The spectral gap from a supersymmetric partner

(a) On the line let W = (1/2) tanh³x − (1/2) tanh²x + 2 tanh x and H₋ = −d²/dx² + W² − W′. Its gap Δ is the slowest relaxation rate of the diffusion dX = −2W(X)dt + √2·dB. Bound Δ.
(b) As in (a), with W = tanh³x − (1/2) tanh²x + 2 tanh x.

Bounds are rounded outwards (lower ones down, upper ones up). Percentages come from the rounded numbers as printed.

(a) With Q = d/dx + W, H₋ = Q†Q annihilates the normalizable exp(−∫W). QQ† has the same spectrum without that zero, so Δ is the lowest level of H = QQ† = −d²/dx² + V, with V = W² + W′. Put t = tanh x ∈ (−1, 1), so that t′ = 1 − t² and V = t⁶/4 − t⁵/2 + 3t⁴/4 − t³ + 7t²/2 − t + 2, which tends to 9 on the left and 4 on the right.

The Bakry–Émery bound Δ ≥ inf 2W′ says nothing, as 2W′ = −3t⁴ + 2t³ − t² − 2t + 4 gets down to 0.

For real w(x), integrating ‖ψ′ + wψ‖² by parts gives H = A†A + U, with A = d/dx + w and U = V + w′ − w². As A†A ≥ 0, Δ ≥ inf U, and a number lies under U if the difference can be written with no negative term.

With w = at, U = t⁶/4 − t⁵/2 + 3t⁴/4 − t³ + (−a² − a + 7/2)t² − t + a + 2, and inf U is largest near a = 1.03. For w = t,
  w′ = 1 − t² and w² = t²
  U = t⁶/4 − t⁵/2 + 3t⁴/4 − t³ + 3t²/2 − t + 3
  U − 11/4 = (t − 1/2)² + t²(1 − t)²(t²/4 + 1/2) ≥ 0
so Δ ≥ 11/4 = 2.75.

With w = bt + a, U = t⁶/4 − t⁵/2 + 3t⁴/4 − t³ + (−b² − b + 7/2)t² − (2ab + 1)t − a² + b + 2, and inf U is largest near a = −0.401 and b = 1.32. For w = 4t/3 − 5/12,
  w′ = 4/3 − 4t²/3 and w² = 16t²/9 − 10t/9 + 25/144
  U = t⁶/4 − t⁵/2 + 3t⁴/4 − t³ + 7t²/18 + t/9 + 455/144
  U − 63/20 = (1/4)t⁴(t − 1)² + (t + 1/10)²[(1 − t)(3/5 − t/2) + 7/1800] + (t/750 + 221/60000) ≥ 0
so Δ ≥ 63/20 = 3.15.

No orthogonality is needed for an upper bound on the partner. Take ψ = φ = e^(x/2) (sech x)^(11/8), so that ψ′/φ = 1/2 − 11t/8. Averaging over the normalized φ², (n + 11/4)⟨tⁿ⁺¹⟩ = n⟨tⁿ⁻¹⟩ + ⟨tⁿ⟩, so ⟨t⟩ = 4/11, ⟨t²⟩ = 4/11, ⟨t³⟩ = 48/209, ⟨t⁴⟩ = 48/209, ⟨t⁵⟩ = 320/1881 and ⟨t⁶⟩ = 320/1881. Then
  kinetic = ⟨121t²/64 − 11t/8 + 1/4⟩ = 11/16 − 1/2 + 1/4 = 7/16
  potential = ⟨t⁶/4 − t⁵/2 + 3t⁴/4 − t³ + 7t²/2 − t + 2⟩ = 80/1881 − 160/1881 + 36/209 − 48/209 + 14/11 − 4/11 + 2 = 5284/1881
and Δ ≤ 7/16 + 5284/1881 = 97711/30096 < 3.247.

So 3.150 ≤ Δ ≤ 3.247, a gap of 3.0% of Δ itself. Numerically (uncertified) Δ ≈ 3.2424. On the same scale the lower bounds 2.750 and 3.150 miss it by 15% and 2.8%, and the upper by 0.14%.

(b) Put t = tanh x ∈ (−1, 1), so that t′ = 1 − t² and V = t⁶ − t⁵ + 5t⁴/4 − t³ + 5t² − t + 2, which tends to 49/4 on the left and 25/4 on the right.

The Bakry–Émery bound Δ ≥ inf 2W′ says nothing, as 2W′ = −6t⁴ + 2t³ + 2t² − 2t + 4 gets down to 0.

With w = at, U = t⁶ − t⁵ + 5t⁴/4 − t³ + (−a² − a + 5)t² − t + a + 2, and inf U is largest near a = 1.50. For w = 3t/2,
  w′ = 3/2 − 3t²/2 and w² = 9t²/4
  U = t⁶ − t⁵ + 5t⁴/4 − t³ + 5t²/4 − t + 7/2
  U − 13/4 = t⁶ − t⁵ + 5t⁴/4 − t³ + 5t²/4 − t + 1/4 = (t − 1/2)²(t⁴ + t² + 1) ≥ 0
so Δ ≥ 13/4 = 3.25.

With w = bt + a, U = t⁶ − t⁵ + 5t⁴/4 − t³ + (−b² − b + 5)t² − (2ab + 1)t − a² + b + 2, and inf U is largest near a = −0.325 and b = 1.82. For w = 9t/5 − 8/25,
  w′ = 9/5 − 9t²/5 and w² = 81t²/25 − 144t/125 + 64/625
  U = t⁶ − t⁵ + 5t⁴/4 − t³ − t²/25 + 19t/125 + 2311/625
  U − 147/40 = t⁴(t − 1/2)² + (t² − t/2 − 3/20)² + (1/100)(t + 1/10)² ≥ 0
so Δ ≥ 147/40 = 3.675.

Take ψ = (1 − t/6)φ with φ = e^(x/2) sech²x, so that ψ′/φ = t²/2 − 25t/12 + 1/3. Averaging over the normalized φ², (n + 4)⟨tⁿ⁺¹⟩ = n⟨tⁿ⁻¹⟩ + ⟨tⁿ⟩, so ⟨t⟩ = 1/4, ⟨t²⟩ = 1/4, ⟨t³⟩ = 1/8, ⟨t⁴⟩ = 1/8, ⟨t⁵⟩ = 5/64, ⟨t⁶⟩ = 5/64, ⟨t⁷⟩ = 7/128 and ⟨t⁸⟩ = 7/128. Then
  norm = ⟨t²/36 − t/3 + 1⟩ = 1/144 − 1/12 + 1 = 133/144
  kinetic = ⟨t⁴/4 − 25t³/12 + 673t²/144 − 25t/18 + 1/9⟩ = 1/32 − 25/96 + 673/576 − 25/72 + 1/9 = 45/64
  potential = ⟨t⁸/36 − 13t⁷/36 + 197t⁶/144 − 13t⁵/9 + 31t⁴/18 − 97t³/36 + 97t²/18 − 5t/3 + 2⟩ = 7/4608 − 91/4608 + 985/9216 − 65/576 + 31/144 − 97/288 + 97/72 − 5/12 + 2 = 8555/3072
and Δ ≤ (45/64 + 8555/3072)/(133/144) = 32145/8512 < 3.7765.

So 3.6750 ≤ Δ ≤ 3.7765, a gap of 2.7% of Δ itself. Numerically (uncertified) Δ ≈ 3.77281. On the same scale the lower bounds 3.2500 and 3.6750 miss it by 14% and 2.6%, and the upper by 0.098%.